Bounds on the spread of a π₁ hole in o-xylylene

o-Xylylene, C₈H₈, is the planar ring C(CH₂)–C(CH₂)–CH–CH–CH–CH, numbered 1 to 6 in that order, with C7 on C1 and C8 on C2. The ring atoms lie on a circle in the yz plane, with z pointing from its centre to the middle of C1–C2 and numbers increasing from +z towards +y, and outside bonds are radial (120° angles within substituents). Its bonds, and their symmetric copies, are C1–C2 = 1.52, C2–C3 = 1.46, C3–C4 = 1.36, C4–C5 = 1.45, C1–C7 = 1.36 and C–H = 1.09 Å. Ĥ is the Coulomb Hamiltonian of 8 π electrons (48 more are frozen) in 8 orbitals: π₁² π₂² π₃² π₄² of Hartree–Fock (RHF) in cc-pVDZ, and the 4 virtual π combinations closest to the STO-3G space. Its rounded integrals define a finite-basis problem, not the continuum one. Energies are in eV, with totals counted from E(RHF) = −307.559 Eh. The Fock levels are π₁ −13.71 (18% each on C1 and C2), π₂ −10.52 (19% each on C3 and C6), π₃ −10.50 (21% each on C4 and C5), π₄ −7.12 (22% each on C7 and C8), π₅ 3.90 (21% each on C7 and C8), π₆ 8.13 (20% each on C3 and C6), π₇ 8.19 (21% each on C4 and C5) and π₈ 12.85 (19% each on C1 and C2). Percentages are uncertified weights of orbitals on atoms and, below, of vectors in excitations i → a of the RHF determinant (only the largest are listed).

ψ is the lowest of 900 ¹A₁ states (in C₂v). An electron is suddenly removed from π₁. Bound the probability F(t) that the ion is left less than t above ψ, from k Lanczos steps on the normalized hole state. Their diagonal and off-diagonal elements a_k and b_k are fixed by its first 2k energy moments (ψ comes from an untimed, verified diagonalization). Bounds are rounded outwards. Widths are taken from the printed bounds; other table entries, intermediate steps and diagnostics use unrounded values.

The π₁ spin orbital has occupation 0.9779, and its hole spreads over 1176 ²B₁ states with mean a₁ = 14.132, against Koopmans' 13.71. The variance, b₁² = 2.707², is 12% π₃ π₄ → π₇, 10% π₂ π₄ → π₅ and 8.2% π₃² → π₅. By Cantelli, F(10) ≤ 2.707²/(2.707² + 4.132²) ≈ 0.301 and F(22) ≥ 7.868²/(2.707² + 7.868²) ≈ 0.894.

With a₂ = 22.941 and b₂ = 6.949, the orthonormal polynomials at t = 16 are p₁ = 1.868/2.707 = 0.6901 and p₂ = (−6.941×0.6901 − 2.707)/6.949 = −1.0789. So a line at 16 can hold at most 1/(1 + 0.6901² + 1.0789²) ≈ 0.379. It does so when the Lanczos matrix is extended to 3×3 with the diagonal element 16 − 6.949×0.6901/(−1.0789) ≈ 20.4, which gives the rounded weights 0.6017 at 12.5, 0.3788 at 16 and 0.0195 at 29. By the Chebyshev–Markov–Stieltjes inequalities, its weight below t, without and with that line, encloses the true one: F(16) is in [0.601, 0.981]. No gap is needed.

The chain goes on with (a, b) = (27.0, 9.0), (33.4, 12.1), …, and 32 steps take 17 ms. The table bounds F(t), and its last row the most that any cell of a fine partition of the energy axis can hold:
t | k = 1 | k = 2 | k = 4 | k = 8 | k = 16 | k = 32
10 | [0, 0.301] | [0, 0.108] | [0, 0.023] | [0, 0.004] | [0, 0.001] | [0, 0.001]
12 | [0, 0.618] | [0, 0.427] | [0, 0.275] | [0, 0.211] | [0.001, 0.135] | [0.033, 0.035]
13 | [0, 0.852] | [0, 0.821] | [0.001, 0.807] | [0.075, 0.718] | [0.178, 0.638] | [0.515, 0.523]
14 | [0, 0.998] | [0.063, 0.966] | [0.309, 0.897] | [0.382, 0.863] | [0.458, 0.820] | [0.519, 0.689]
15 | [0.093, 1] | [0.377, 0.976] | [0.551, 0.935] | [0.586, 0.918] | [0.668, 0.882] | [0.795, 0.842]
16 | [0.322, 1] | [0.601, 0.981] | [0.666, 0.964] | [0.723, 0.944] | [0.775, 0.919] | [0.831, 0.853]
18 | [0.671, 1] | [0.789, 0.990] | [0.804, 0.986] | [0.851, 0.975] | [0.881, 0.964] | [0.922, 0.942]
22 | [0.894, 1] | [0.900, 1] | [0.939, 0.994] | [0.952, 0.990] | [0.961, 0.986] | [0.967, 0.982]
any one line | ≤ 1 | ≤ 0.96 | ≤ 0.83 | ≤ 0.65 | ≤ 0.53 | ≤ 0.49

Diagonalization (uncertified) finds the main lines 0.49 at 12.62 (44% π₁ hole), 0.21 at 14.05 (25% π₄² → π₆), 0.10 at 14.62 (36% π₂ π₄ → π₅) and 0.048 at 16.82 (28% π₃² → π₅). The widest interval left, at t = 14, is 0.05 eV from the line at 14.05. At k = 32, the moments prove that no state of the ion holds half of the π₁ hole, so the orbital picture fails for it.

For each hole, the same bounds on F at a window's two ends bound the weight in it:
hole | occupation | a₁ | b₁ | k | heaviest Ritz line | window | weight in it
π₁ | 0.978 | 14.13 | 2.71 | 32 | 0.486 at 12.62 | 11 to 15 | [0.793, 0.840]
π₂ | 0.965 | 11.14 | 2.64 | 32 | 0.890 at 10.36 | 8 to 12 | [0.889, 0.891]
π₃ | 0.965 | 11.16 | 2.68 | 32 | 0.706 at 10.15 | 8 to 12 | [0.908, 0.909]
π₄ | 0.937 | 8.11 | 2.58 | 32 | 0.949 at 7.56 | 6 to 10 | [0.948, 0.949]